Quantum Max Cut on a graph with 13 vertices and 21 edges

On 13 qubits, hᵢⱼ = (1 − SWAPᵢⱼ)/2 projects on a singlet. Bound the top eigenvalue λ of Σ hᵢⱼ over the 21 edges 1–2, 1–6, 1–10, 2–3, 2–12, 3–4, 3–5, 4–5, 4–12, 5–6, 5–8, 6–7, 7–8, 7–9, 8–9, 9–10, 9–13, 10–11, 11–12, 11–13, 12–13.

Bounds are rounded outwards (lower ones down, upper ones up). Percentages come from the printed bounds, and the share of λ that the matching achieves is rounded down.

Any state's score bounds λ from below. A maximum cut, {1,3,5,7,9,11,12} | {2,4,6,8,10,13}, misses 3–5, 7–9, 11–12, and scores 18/2 as a product state. Singlets on the matching 2–12, 3–4, 5–8, 6–7, 9–13, 10–11 leave 1/4 on the other edges, and score 6 + 15/4 = 9.75.

From above, a star of d edges has Σh ≤ (d+1)/2, so the positive parts of 2⟨h⟩ − 1 form a fractional matching. Its dual, yᵢ + yⱼ ≥ 1 with y = 1/2 on every vertex, gives λ ≤ (21 + 6.5)/2 = 13.75.

Squares of Hermitian operators are nonnegative, and expand by h² = h and {hᵢⱼ, hᵢₖ} = (hᵢⱼ + hᵢₖ − hⱼₖ)/2. Images are under the 3 symmetries generated by (2 6 10)(3 7 11)(4 8 13)(5 9 12).
  (9 − 5(h₁,₂ + h₂,₃) − 3h₂,₁₂)² = 81 − 45(h₁,₂ + h₂,₃) − 30h₂,₁₂ − 12.5h₁,₃ − 7.5(h₁,₁₂ + h₃,₁₂), weight 7, 3 images
  (4 − 2h₃,₄ − h₄,₅ − 3h₄,₁₂)² = 16 − 8h₃,₄ − 4.5h₄,₅ − 10.5h₄,₁₂ − h₃,₅ − 3h₃,₁₂ − 1.5h₅,₁₂, weight 13, 3 images
  (6 − 2(h₂,₁₂ + h₁₁,₁₂) − 4h₄,₁₂ − h₁₂,₁₃)² = 36 − 13(h₂,₁₂ + h₁₁,₁₂) − 22h₄,₁₂ − 7h₁₂,₁₃ − 4(h₂,₄ + h₄,₁₁) − 2(h₂,₁₁ + h₄,₁₃) − (h₂,₁₃ + h₁₁,₁₃), weight 8, 3 images
  (3 − 2(h₃,₄ + h₃,₅ + h₄,₅))² = 9 − 6(h₃,₄ + h₃,₅ + h₄,₅), weight 33, 3 images
The weighted sum is ≥ 0, with constant 3×7×81 + 3×13×16 + 3×8×36 + 3×33×9 = 4080. Dropping non-edges, each coefficient of −h should reach 315:
  1–2, 1–6, 1–10: 7×45 = 315
  2–3, 6–7, 10–11: 7×45 = 315
  2–12, 5–6, 9–10: 7×30 + 8×13 = 314, short by 1 each
  3–4, 7–8, 11–13: 13×8 + 8×1 + 33×6 = 310, short by 5 each
  3–5, 7–9, 11–12: 13×1 + 8×13 + 33×6 = 315
  4–5, 8–9, 12–13: 13×4.5 + 8×7 + 33×6 = 312.5, short by 2.5 each
  4–12, 5–8, 9–13: 13×10.5 + 8×22 = 312.5, short by 2.5 each
Since h ≤ 1, λ ≤ (4080 + 33)/315 < 13.0572.

Diagonalization certifies 11.8514 ≤ λ ≤ 11.8515. Measured from the lower end, the stars are 16% off and these squares 10%. At level k of a hierarchy, a semidefinite program finds the best sum of squares of degree-k polynomials in Paulis or swaps:
  Pauli level 1 (26 moments): λ ≤ 16.7562, 41% off
  swap level 1 (741 moments, 0.4 s): λ ≤ 12.2542, 3.4% off
  Pauli level 2 (741 moments, 1 s): λ ≤ 12.0231, 1.4% off

Uncertified ⟨h⟩ at swap level 1 (in brackets, the top eigenstate), for one edge of each symmetry class: 0.61 (0.53) on 1–2, 0.72 (0.73) on 2–3, 0.57 (0.66) on 2–12, 0.62 (0.70) on 3–4, 0.40 (0.20) on 3–5, 0.40 (0.41) on 4–5, 0.76 (0.73) on 4–12. The relaxation puts 24.296 on the 78 pairs within {1…13}, where a total spin ≥ 1/2 allows (13 − 1)(13 + 3)/8 = 24. That constraint alone gives 12.1871, closing 17% of the gap.

Total spin 13/2 scores 0. For each lower total spin S, the top eigenvalue, and its bound from swap level 1 with ⟨hS²⟩ = S(S+1)⟨h⟩ imposed:
  S = 11/2, irrep [12,1], dimension 13 − 1 = 12: x/2 ≈ 2.960, where x⁴ − 16x³ + 91x² − 214x + 169 = 0; bound 3.147
  S = 9/2, irrep [11,2], dimension 78 − 13 = 65: 5.706; bound 6.129
  S = 7/2, irrep [10,3], dimension 286 − 78 = 208: 8.157; bound 8.542
  S = 5/2, irrep [9,4], dimension 715 − 286 = 429: 9.756; bound 10.291
  S = 3/2, irrep [8,5], dimension 1287 − 715 = 572: 10.963; bound 11.496
  S = 1/2, irrep [7,6], dimension 1716 − 1287 = 429: 11.851; bound 12.187
Only S = 1/2 has a bound reaching λ.

By the printed squares alone, the matching achieves 9.75/13.0572 ≥ 74.6% of λ.